How low can the lattice energy of rigid-ion GdAlO₃ be, over all crystal structures?

Ions are modelled as classical hard spheres with central point charges: Gd³⁺ of radius 1 Å, Al³⁺ of radius 0.55 Å and O²⁻ of radius 1.4 Å. Two ions that don't overlap have the energy Z_i Z_j/r, with r in Å, so the unit is e²/(4πε₀ Å), about 14.4 eV. The radii only define a model, which needn't reproduce a real compound. Bound E₀, the infimum of the Ewald energy per formula unit over all periodic arrangements with the composition GdAlO₃, at any density and with any cell.

Bounds are rounded outwards (lower ones down, upper ones up), and the separate crystals' energies up. Gaps come from the printed bounds, as does the final percentage saved, which is rounded up.

Onsager spreads each charge over its ion's surface. By Newton's theorem no pair energy changes, and the total with the self-energies Z²/(2R) is a nonnegative field energy. So E₀ ≥ −(9/1 + 9/0.55 + 12/1.4)/2 ≈ −(9 + 16.3636 + 8.5714)/2 ≥ −16.97. Shells of like sign may overlap, since that only lowers their repulsion. So the cations' shells can grow by δ if the anions' shrink by δ. The best δ solves 9/(1 + δ)² + 9/(0.55 + δ)² = 12/(1.4 − δ)², and δ = 0.45 gives E₀ ≥ −(9/1.45 + 9/1 + 12/0.95)/2 ≈ −(6.2069 + 9 + 12.6316)/2 ≥ −13.92.

The contact distances are Gd–Gd 2, Gd–Al 1.55, Gd–O 2.4, Al–Al 1.1, Al–O 1.95, O–O 2.8, and the radius ratios are 0.71 and 0.39. Each structure type (or its antitype) below has its free parameters tuned within a range and is shrunk until ions touch. Only the nearest shells are listed.
type | O around Gd | O around Al | touching, to 0.5% | volume (Å³) | E, at most
tilted perovskite (c/a = 2.5) | 3 at 2.40, 6 at 2.80 | 6 at 1.98, 6 at 4.13 | Gd–O, O–O | 59.5 | −11.457
cubic perovskite | 12 at 2.80, 24 at 4.85 | 6 at 1.98, 24 at 4.43 | O–O | 62.1 | −11.251
ilmenite (c/a = 3.29) | 6 at 2.40, 3 at 3.53 | 3 at 1.95, 3 at 2.17 | Gd–O, Al–O, O–O | 66.2 | −11.179
BaNiO₃ (c/a = 0.82) | 12 at 2.81, 18 at 4.86–4.88 | 6 at 1.98, 6 at 3.80 | O–O | 62.8 | −10.886
The first is R-3c (hexagonal axes) with a = 5.479 and c/a = 2.504, Gd at (0, 0, 1/4), Al at (0, 0, 0), O at (0.438, 0, 1/4). Separate crystals, (1/2) Gd₂O₃ (corundum type, −10.427 each) + (1/2) Al₂O₃ (corundum type, −12.395 each), give −11.411.
The tilted perovskite type lies 2.463 above the better smearing bound. No shells overlap in it, so all of that is field energy.

More generally, replace each pair energy by a smooth h_ij(r) that is no larger beyond contact. If the matrix of Fourier transforms ĥ_ij(k) is positive semidefinite, the sum of h over all pairs and self-pairs is a sum of squares over k, so E₀ ≥ −[h_GdGd(0) + h_AlAl(0) + 3h_OO(0)]/2. A semidefinite program takes h_ij as a Gaussian-smoothed pair energy plus a polynomial in r² times a Gaussian, and interval arithmetic verifies it. Its dual is the relaxed optimum, a set of neighbour shells (uncertified, and counted only above 0.02 neighbours) that no crystal need have. Gaps are relative to the best lattice energy found.
method | O touching Gd | O touching Al | h_GdGd(0), h_AlAl(0), h_OO(0) | lower bound | gap | seconds (per Gaussian width)
ionic radii | – | – | 9.000, 16.364, 2.857 | −16.97 | 48% | –
shifted radii | – | – | 6.207, 9.000, 4.211 | −13.92 | 21% | –
degree 3 | 7.97 | 8.43 | 5.216, 6.966, 4.263 | −12.49 | 9.0% | 0.8
degree 7 | 6.58 | 7.79 | 4.986, 6.721, 4.193 | −12.143 | 6.0% | 0.6
degree 15 | 6.62 | 7.59 | 5.005, 6.723, 4.162 | −12.107 | 5.7% | 1.6
degree 23 | 6.62 | 7.59 | 5.003, 6.720, 4.163 | −12.106 | 5.7% | 2.4
So −12.106 ≤ E₀ ≤ −11.457.

nearest shells | relaxed optimum | tilted perovskite type
Gd around Gd | 4.88 at 3.84, 18.1 at 7.03 | 6 at 3.90, 6 at 5.48
Al around Gd | 6.32 at 3.38, 17.1 at 5.46 | 6 at 3.36, 2 at 3.43
O around Gd | 6.62 at 2.40, 8.05 at 3.95 | 3 at 2.40, 6 at 2.80
Al around Al | 8.01 at 2.93, 1.67 at 3.71 | 6 at 3.90, 6 at 5.48
O around Al | 7.59 at 1.95, 12 at 3.45 | 6 at 1.98, 6 at 4.13
O around O | 11.8 at 2.80, 11.5 at 4.27 | 8 at 2.80, 2 at 3.46
Without the hard cores between like charges, the bound falls to −12.446, and the optimum has O–O pairs at 2.49.

So forming GdAlO₃ from the separate crystals above can save at most 6.1% of their lattice energy.